Energy bounds for the spin-1 XX chain with random bonds

An infinite chain has spins Sₙ of length 1 (ħ = 1). A bond of type A adds 0.5 (SˣₙSˣₙ₊₁ + SʸₙSʸₙ₊₁) to H, and one of type B adds SˣₙSˣₙ₊₁ + SʸₙSʸₙ₊₁. Each site adds 0.5 (Sᶻₙ)². Each bond is independently A with probability 1/3. Bound the ground-state energy per site, e.

Bounds are rounded outwards (lower ones down, upper ones up). Gaps and percentages come from the printed numbers.

Share each term equally among the windows of three spins that hold it. H is the sum of the windows' operators, so e is at least the mean of their lowest levels.

bonds | frequency | operator | lowest level
AA | 1/9 | 0.25 (Sˣ₁Sˣ₂ + Sʸ₁Sʸ₂) + 0.25 (Sˣ₂Sˣ₃ + Sʸ₂Sʸ₃) + (1/6) (Sᶻ₁)² + (1/6) (Sᶻ₂)² + (1/6) (Sᶻ₃)² | −0.4230
AB | 2/9 | 0.25 (Sˣ₁Sˣ₂ + Sʸ₁Sʸ₂) + 0.5 (Sˣ₂Sˣ₃ + Sʸ₂Sʸ₃) + (1/6) (Sᶻ₁)² + (1/6) (Sᶻ₂)² + (1/6) (Sᶻ₃)² | −0.7307
BA | 2/9 | 0.5 (Sˣ₁Sˣ₂ + Sʸ₁Sʸ₂) + 0.25 (Sˣ₂Sˣ₃ + Sʸ₂Sʸ₃) + (1/6) (Sᶻ₁)² + (1/6) (Sᶻ₂)² + (1/6) (Sᶻ₃)² | −0.7307
BB | 4/9 | 0.5 (Sˣ₁Sˣ₂ + Sʸ₁Sʸ₂) + 0.5 (Sˣ₂Sˣ₃ + Sʸ₂Sʸ₃) + (1/6) (Sᶻ₁)² + (1/6) (Sᶻ₂)² + (1/6) (Sᶻ₃)² | −1.0184

So e ≥ −0.8244.

From above, cut the chain into blocks in symmetrized ground states, so that cut bonds average to zero. For example, open blocks have ground energies −0.366 for A, −1.000 for B, −1.053 for AAA, −1.648 for AAB, −1.615 for ABA, −2.174 for ABB, −2.248 for BAB and −2.739 for BBB. Cuts chosen from left to right, each after seeing the bonds of the longest allowed block and the next bond, give e ≤ −0.418 for blocks of up to 2 spins, −0.581 for 4, −0.635 for 6 and −0.659 for 8.

In the optimized lower bounds below, each window may pass to the next any operator on their common spins, which can beat the shares printed above. A gap is the distance to −0.659, as a fraction of that bound's depth below the infinite-temperature energy of 1/3.

spins | words | equal shares | gap | optimized | gap | time
3 | 4 | −0.8244 | 17% | −0.805 | 15% | 0.3 s
4 | 8 | −0.789 | 13% | −0.764 | 11% | 2 s

Hence −0.764 ≤ e ≤ −0.659. The lower bound comes from the optimized windows of four spins in this table, by a separate certificate that is not printed. As an uncertified estimate, a matrix-product state on a typical sample of 1500 bonds has −0.713 per site, which suggests that roughly 51% of this gap is the upper bound's.